Choosing moments to bound the energy of a C₂₀H₁₄ hydrocarbon with four hexagons in the Hubbard model

The molecule is C₂₀H₁₄, with the SMILES c1ccc(-c2cccc3cc4ccccc4cc23)cc1. Its 20 carbons, numbered in that order, have one π orbital each, and the 23 bonds are 1–2–…–18, 19–20, 1–20, 4–19, 5–18, 9–18 and 11–16. The Hamiltonian is H = −t Σ hᵢⱼ + U Σ nᵢ↑nᵢ↓, where hᵢⱼ = Σσ (c†ᵢσ cⱼσ + h.c.) hops along a bond. Here t = 1 and U = 3, so energies are in units of t.

E₀ is the lowest energy of this finite lattice model with 20 π electrons. Which of eight families of constraints raise a lower bound on it most?

Bounds are rounded outwards (lower ones down, upper ones up). Unless stated otherwise, gaps and percentages come from the printed numbers.

The Hückel levels are ±2.470, ±2.182, ±1.925, ±1.488, ±1.414, ±1.193, ±1 (twice), ±0.806 and ±0.381, so 20 free electrons close a shell below a gap of 0.762, at a total of −27.72. With the interaction, the best determinant found, which breaks spin symmetry with |n↑ − n↓| up to 0.63, gives E₀ ≤ −13.446, and a matrix-product state of bond dimension 200 gives E₀ ≤ −15.682. Their difference, 2.236, serves as the correlation energy.

A ground state makes the matrix ⟨A†B⟩ positive semidefinite for A, B in any list of operators, and has ⟨A†(Σnᵢ − 20)⟩ = 0, so the least ⟨H⟩ under these conditions is a lower bound. The first list has 1, cᵢσ, nᵢ, nᵢ↑nᵢ↓, cᵢ↑cᵢ↓, the spins Sᵢ and their adjoints. Averaging over spin rotations, particle–hole conjugation and the symmetry (2↔20, 3↔19) leaves 724 unknown moments, and the bound is −27.719, which up to rounding is no better than dropping the interaction. No state has the optimal moments found. They make atom 4 empty, single and double with probabilities p₀ = 0.000, p₁ = 1.000 and p₂ = 0.000, for which Cauchy–Schwarz limits √(⟨h₃₄⟩² + ⟨h₄₅⟩² + ⟨h₄,₁₉⟩²) to √(8p₁)(√p₀ + √p₂) = 0.00, yet they have √(1.224² + 0.777² + 1.224²) = 1.90.

At atom 4 the equations of motion are
  [c₄↑, H] = −c₃↑ − c₅↑ − c₁₉↑ + 3n₄↓c₄↑,
  [n₄↓c₄↑, H] = 3n₄↓c₄↑ − (n₄↓c₃↑ − S⁻₄c₃↓ + c†₃↓c₄↑c₄↓) − (n₄↓c₅↑ − S⁻₄c₅↓ + c†₅↓c₄↑c₄↓) − (n₄↓c₁₉↑ − S⁻₄c₁₉↓ + c†₁₉↓c₄↑c₄↓).
They suggest some of these eight candidates, each taken together with adjoints, spin-rotated images and i ↔ j:
- Hubbard operators: nᵢ↓cᵢ↑ on the 20 atoms
- hops: Σσ c†ᵢσ cⱼσ on the 23 bonds
- singlet pairs: cᵢ↑cⱼ↓ − cᵢ↓cⱼ↑ on the 23 bonds
- spin-dressed electrons: Sᶻᵢcⱼ↑ + S⁻ᵢcⱼ↓ on the 23 bonds
- pair-dressed holes: c†ⱼ↓cᵢ↑cᵢ↓ on the 23 bonds
- electron triples: cᵢ↑cᵢ↓cⱼ↑ on the 23 bonds
- assisted hops: Σσ (nᵢ,−σ − ½)c†ᵢσ cⱼσ on the 23 bonds
- three-site density matrices: ρ ⪰ 0 on the 32 connected triples

Each round tries every candidate left. The table gives the share of the remaining gap that it closes, and the best is kept. A row ends when its family is kept, and too large means over 3500 moments. Nothing tried in round 4 reaches 2%, so we stop there. Figures for sets whose bounds aren't printed use unrounded values.

candidate | round 1 | round 2 | round 3 | round 4
Hubbard operators | 88%
hops | 40% | 0% | 0% | 0.4%
singlet pairs | 43% | 0% | 0% | 0.4%
spin-dressed electrons | 0% | 52%
pair-dressed holes | 45% | 7% | too large | too large
electron triples | 0% | 0% | 0% | 0.1%
assisted hops | 38% | 0% | too large | too large
three-site density matrices | 67% | 13% | 13%

round | added | moments | largest block | seconds for the kept set | E₀ ≥ | gap/correlation energy
1 | Hubbard operators | 952 | 36 | 0.3 | −17.147 | 66%
2 | spin-dressed electrons | 1966 | 76 | 1.8 | −16.389 | 32%
3 | three-site density matrices | 2787 | 76 | 7.5 | −16.300 | 28%

The spin-dressed electrons work together with the Hubbard operators: they raise the bound by under 0.001 in round 1, but by 0.758 in round 2. Once the Hubbard operators are in, the gain from three-site density matrices falls from 8.055 to 0.187. Leaving one family out of the final set multiplies its gap by 2.9 (Hubbard operators), 2.1 (spin-dressed electrons) and 1.14 (three-site density matrices).

Here are some uncertified moments of the optima found, beside the symmetry-averaged trial state's. Spin correlations are left out where the energy needn't fix them yet.

moment | round 1 | round 2 | round 3 | trial state
⟨n₁↑n₁↓⟩ | 0.118 | 0.130 | 0.134 | 0.145
⟨n₂↑n₂↓⟩ | 0.121 | 0.132 | 0.136 | 0.145
⟨n₃↑n₃↓⟩ | 0.114 | 0.128 | 0.133 | 0.145
⟨n₄↑n₄↓⟩ | 0.134 | 0.148 | 0.153 | 0.162
⟨n₅↑n₅↓⟩ | 0.126 | 0.143 | 0.149 | 0.158
⟨n₆↑n₆↓⟩ | 0.113 | 0.127 | 0.131 | 0.145
⟨n₇↑n₇↓⟩ | 0.120 | 0.131 | 0.135 | 0.145
⟨h₁₂⟩ | 1.143 | 1.146 | 1.151 | 1.163
⟨h₂₃⟩ | 1.181 | 1.182 | 1.192 | 1.188
⟨h₃₄⟩ | 1.045 | 1.063 | 1.074 | 1.105
⟨h₄₅⟩ | 0.822 | 0.775 | 0.771 | 0.686
⟨h₅₆⟩ | 1.075 | 1.129 | 1.147 | 1.220
⟨h₅,₁₈⟩ | 0.911 | 0.902 | 0.914 | 0.891
⟨h₆₇⟩ | 1.137 | 1.099 | 1.100 | 1.045
⟨S₁·S₂⟩ | – | −0.323 | −0.286 | −0.279
⟨S₂·S₃⟩ | – | −0.338 | −0.304 | −0.290
⟨S₃·S₄⟩ | – | −0.285 | −0.244 | −0.244
⟨S₄·S₅⟩ | – | −0.183 | −0.128 | −0.086
⟨S₅·S₆⟩ | – | −0.325 | −0.286 | −0.302
⟨S₅·S₁₈⟩ | – | −0.221 | −0.176 | −0.149

With the multipliers checked in interval arithmetic, the families kept give −16.300 ≤ E₀ ≤ −15.682. For other values of U, here is the bracket with the first list and Hubbard operators. Adding the hops, singlet pairs or electron triples closes under 0.5% of it in each case.

U | 1 | 2 | 4 | 8 | 16
E₀ ≤ | −23.038 | −19.019 | −13.026 | −7.314 | −3.792
E₀ ≥ | −23.291 | −19.848 | −14.998 | −9.700 | −5.452